How much frustration a ferromagnet on the stacked checkerboard lattice survives, J = (−1, J₂, −1)

Spins 1/2 sit on the infinite stacked checkerboard lattice (identical layers directly above each other). Its 3D cell has two sites (A1, A2), and A2(1,0,0) is A2 shifted by (1,0,0) cells. Each cell's eight bonds form three symmetry classes:
class 1, J₁ = −1: A1–A2, A1–A2(1,0,0), A1–A2(0,1,0), A1–A2(1,1,0) (in a layer, making sheets)
class 2, J₂ > 0: A1–A1(0,1,0), A2–A2(1,0,0) (in a layer, making chains)
class 3, J₃ = −1: A1–A1(0,0,1), A2–A2(0,0,1) (between layers, making chains)
H = Σ J Sᵢ·Sⱼ counts each bond once, with ħ = 1. Bound J₂*, the largest J₂ at which the fully polarized state is a ground state.

Bounds are rounded outwards (lower ones down, upper ones up). Gaps and percentages come from the printed bounds.

Let p₁, p₂, p₃ average the singlet projector Π = 1/4 − S·S by class. A cell's energy exceeds the polarized state's by 4p₁ − 2J₂p₂ + 2p₃. Three spins obey aΠ₁₂ + bΠ₂₃ ≥ Π₁₃/(1/a + 1/b) for a, b > 0, like conductances in series. The path A1–A2(1,1,0)–A1(0,1,0) spans a class-2 bond. Sharing each ferromagnetic coupling among that path's symmetry copies gives 1 to each of its two class-1 bonds. So J₂* ≥ 1/(2 × 1) = 1/2.

To test a magnon, tilt the spins by small angles proportional to u = 1, 0 on A1, A2, changing sign with each step along the second axis. A bond's Π is then proportional to (Δu)², and by class Σ(Δu)² is 4 × 1² = 4, 4 and 0. So J₂* ≤ 4/4 = 1.

Each of these optimized states lies below the polarized one for J₂ over its entry, by interval arithmetic.
state | J₂* ≤
two magnons over 3000 nearby relative positions, with Bloch phases (180°, 180°, 0°) per cell | 0.954
three magnons over 9000 nearby relative positions, with Bloch phases (0°, 0°, 0°) per cell | 0.997
four unentangled spins, repeated by (1,1,0) (1,−1,0) (0,0,1), with p₂ = 0.50 | 1.001
two 12-site clusters, repeated by (2,0,−1) (1,1,2) (0,2,−1), with p₂ = 0.62 | 0.883
one 16-site cluster joined by four 4-site gates, repeated by (1,1,0) (1,−1,2) (1,−1,−2), with p₂ = 0.63 | 0.848
A search for compact bound states of four magnons found none that beats one magnon.

Spread the coefficients of 4p₁ − 2J₂p₂ + 2p₃ over a cluster to make an operator W, perhaps with added terms whose weights cancel over equivalent places. If W ≥ 0, then summing its symmetry copies shows that no state lies below the polarized one, so J₂* ≥ J₂. Here are six of 46 clusters tried with tuned weights, each the best trade-off of bound and simplicity in its size range, except IV, picked as a weaker contrast:
I, a triangle with three of its 16 neighbours: A1, A2, A1(0,−1,0), A2(1,0,0), A2(0,0,1), A2(0,0,−1)
II, a class-1 bond with six of its twelve neighbours: A1, A2, A1(0,−1,0), A2(1,0,0), A1(0,0,1), A1(0,0,−1), A2(0,0,1), A2(0,0,−1)
III, A1 with its eight neighbours and two further sites: A1, A2, A2(1,0,0), A1(0,−1,0), A2(0,1,0), A2(1,1,0), A1(0,1,0), A1(0,0,1), A1(0,0,−1), A2(0,0,1), A2(0,0,−1)
IV, a tetrahedron with eight of its 20 neighbours: A1, A2, A1(0,−1,0), A2(1,0,0), A1(0,0,1), A1(0,0,−1), A2(0,0,1), A2(0,0,−1), A1(0,−1,1), A1(0,−1,−1), A2(1,0,1), A2(1,0,−1)
V, A1 with its eight neighbours and four further sites: A1, A2, A2(1,0,0), A1(0,−1,0), A2(0,1,0), A2(1,1,0), A1(0,1,0), A1(0,0,1), A1(0,0,−1), A2(0,0,1), A2(0,0,−1), A1(0,−1,1), A1(0,−1,−1)
VI, a triangle with ten of its 16 neighbours and two further sites: A1, A2, A1(0,−1,0), A2(1,0,0), A2(−1,0,0), A1(−1,0,0), A1(−1,−1,0), A2(0,0,1), A2(0,0,−1), A1(0,0,1), A1(0,0,−1), A1(0,−1,1), A1(0,−1,−1), A2(1,0,1), A2(1,0,−1)
The table has the best J₂ at which a search by Newton's method certified each, to 0.001, with the number of free weights in brackets.
cluster | sites | equal weights | tuned weights | added pair terms | added four-site terms | gap relative to 0.848 | seconds
I | 6 | 0.574 | 0.609 (2) | none free | none free | 28% | 0.3
II | 8 | 0.438 | 0.616 (3) | 0.616 (4) | 0.617 (14) | 27% | 1
III | 11 | 0.486 | 0.654 (12) | 0.671 (25) | not run | 21% | 8
IV | 12 | 0.617 | 0.627 (2) | none free | not run | 26% | 1
V | 13 | 0.600 | 0.664 (15) | 0.683 (35) | not run | 19% | 32
VI | 15 | 0.608 | 0.671 (12) | 0.691 (25) | not run | 19% | 62

At J₂ = 0.67, number the sites of VI from 1 to 15 and share out these weights evenly:
Π, class 1, total 4: 1.08 over 1–2, 2–3; 0.73 over 1–4, 3–4; 0.91 over 2–6, 2–7; 0.65 over 5–6, 5–7; 0.42 over 8–10, 8–12, 9–11, 9–13; 0.21 over 10–14, 11–15, 12–14, 13–15
Π, class 2, total −1.34: −0.23 over 1–3; −0.36 over 2–4; −0.37 over 2–5; −0.14 over 6–7; −0.17 over 8–14, 9–15; −0.07 over 10–12, 11–13
Π, class 3, total 2: 0.65 over 1–10, 1–11, 3–12, 3–13; 1.28 over 2–8, 2–9; 0.07 over 4–14, 4–15
Interval Cholesky factorization proves W ≥ 0.00073 outside the polarized multiplet, where it vanishes, so J₂* ≥ 0.67. The table's 0.671 comes from a separate certificate at that J₂, with the weights tuned to seven decimals.

The best lower bound is the table's entry for VI with added pair terms, whose certificate isn't printed. So 0.691 ≤ J₂* ≤ 0.848. Cluster VI closes 55% of the distance from 0.5 to 0.848. The softest single magnon found would put the threshold at 1.000, which the state of one 16-site cluster joined by four 4-site gates proves too high by at least 0.152.